Replacing the long-range repulsion in an acyclic C₁₀H₁₂ non-Kekulé diradical by a short-range lower bound

The molecule is C₁₀H₁₂, with the SMILES [CH2]C=CC(=C)C([CH2])=CC=C. Its 10 carbons, numbered in that order, have one π orbital each, and the nine bonds are 1–2–3–4–5, 6–7, 8–9–10, 4–6 and 6–8. The Hamiltonian is H = −t Σ hᵢⱼ + U Σ nᵢ↑nᵢ↓ + Σ Vᵢⱼ(nᵢ − 1)(nⱼ − 1), where hᵢⱼ = Σσ (c†ᵢσ cⱼσ + h.c.) hops along a bond. Here t = 2.4 eV and U = 11.13 eV. The geometry is idealized as flat, with bonds of 1.4 Å and 120° angles; 1–2–3–4, 2–3–4–6, 3–4–6–8, 4–6–8–9 and 6–8–9–10 are trans. The last sum has each pair of atoms once. At r Å apart, Vᵢⱼ is the Mataga–Nishimoto form U/(1 + Ur/14.4) rounded to 0.01 eV, which at the shortest distances gives 5.35 eV at 1.40 Å, 3.87 eV at 2.425 Å and 3.52 eV at 2.80 Å.

E₀ is the lowest energy of this finite Pariser–Parr–Pople model with 10 π electrons. How much of the repulsion can a short-range model keep, while staying below it as an operator?

Bounds are rounded outwards (lower ones down, upper ones up), and the uniform repulsion W is rounded down. Errors come from the printed numbers.

Up to one-body terms the repulsion is ½Σᵢⱼ Vᵢⱼnᵢnⱼ, with Vᵢᵢ = U. Its rows for inequivalent atoms are:
atom 1: 11.13, 5.35, 3.87, 2.88, 2.62, 2.34, 2.27, 1.95, 1.68, 1.47
atom 2: 5.35, 11.13, 5.35, 3.87, 3.52, 2.88, 2.62, 2.34, 1.95, 1.68
atom 3: 3.87, 5.35, 11.13, 5.35, 3.87, 3.87, 3.52, 2.88, 2.34, 1.95
atom 4: 2.88, 3.87, 5.35, 11.13, 5.35, 5.35, 3.87, 3.87, 2.88, 2.34
atom 5: 2.62, 3.52, 3.87, 5.35, 11.13, 3.87, 2.88, 3.52, 2.62, 2.27

Put xᵢ = nᵢ − 1, so that Σxᵢ = 0; all eigenvalues below are on such neutral vectors. If V − W is positive semidefinite on them, dropping ½x·(V − W)x can only lower the energy. This is Onsager's argument, and it leaves the repulsion W and a one-body potential. The simpler model's ground state, tried in the full H, also gives an upper bound. A uniform on-site W can be as large as V's least eigenvalue, 4.578 eV, whose charge pattern is (0.05, −0.17, 0.32, −0.56, 0.23, 0.56, −0.23, −0.32, 0.17, −0.05). With W = 4.57 eV, the dropped term's mean in H's numerical ground state is spread over V's eigenvectors as follows.

eigenvalue v | ⟨x²⟩ along it | ½(v − 4.57)⟨x²⟩
4.578 | 0.5194 | 0.002
5.017 | 0.4720 | 0.105
5.336 | 0.4411 | 0.169
5.780 | 0.4097 | 0.248
6.678 | 0.2527 | 0.266
7.098 | 0.2507 | 0.317
8.695 | 0.1255 | 0.259
10.921 | 0.0950 | 0.302
15.412 | 0.0272 | 0.147

A small semidefinite program then chooses, for each of three ranges, a W that is positive semidefinite on neutral vectors and makes that mean nearly least, and V − W ⪰ 0 is checked exactly after rounding. The table has one entry of each symmetry class where some W isn't 0.

atom or pair | V | W on-site | W up to one bond | W up to two bonds
1 | 11.13 | 7.02 | 7.77 | 8.63
2 | 11.13 | 3.67 | 6.53 | 7.35
3 | 11.13 | 5.32 | 6.13 | 6.23
4 | 11.13 | 3.85 | 5.62 | 6.80
5 | 11.13 | 5.96 | 6.86 | 6.73
1–2 | 5.35 | 0 | 1.58 | 2.37
2–3 | 5.35 | 0 | 0.74 | 1.19
3–4 | 5.35 | 0 | 0.79 | 1.00
4–5 | 5.35 | 0 | 0.71 | 1.20
4–6 | 5.35 | 0 | 0.48 | 1.44
1–3 | 3.87 | 0 | 0 | 0.50
2–4 | 3.87 | 0 | 0 | 0.17
3–5 | 3.87 | 0 | 0 | −0.11
3–6 | 3.87 | 0 | 0 | 0.28
4–7 | 3.87 | 0 | 0 | 0.30

Each interacting model's energy is certified by Barta's inequality in Lieb's cone of spin-reflection-positive states, in about 0.1 s. The best determinant found, which breaks spin symmetry with |n↑ − n↓| up to 0.75, gives −14.514 eV, which is 1.717 eV above the last row's upper bound. Errors are measured from that bound, as shares of this correlation energy.

W | largest eigenvalue of V − W | dropped term's mean in H's state | Σ⟨nᵢ↑nᵢ↓⟩ in the simpler model | E₀ ≥ | E₀ ≤ | lower bound's error
none (Hartree) | 15.41 | 7.741 | degenerate | −27.110 | – | 634%
uniform on-site | 10.84 | 1.815 | 1.54 | −18.291 | −15.939 | 120%
on-site | 10.40 | 1.352 | 1.45 | −17.739 | −16.047 | 88%
up to one bond | 6.94 | 0.501 | 1.35 | −16.764 | −16.197 | 31%
up to two bonds | 5.40 | 0.337 | 1.34 | −16.582 | −16.217 | 20%
all of V | 0.00 | 0.000 | 1.30 | −16.232 | −16.231 | –

Cutting V off in the fluctuations x, while keeping the one-body potential, isn't safe. Taking U alone or U and the bonds' Vᵢⱼ as W leaves least eigenvalues of −6.55 and −7.74 eV in V − W, and gives energies of about −11.112 and −16.147 eV, both above E₀.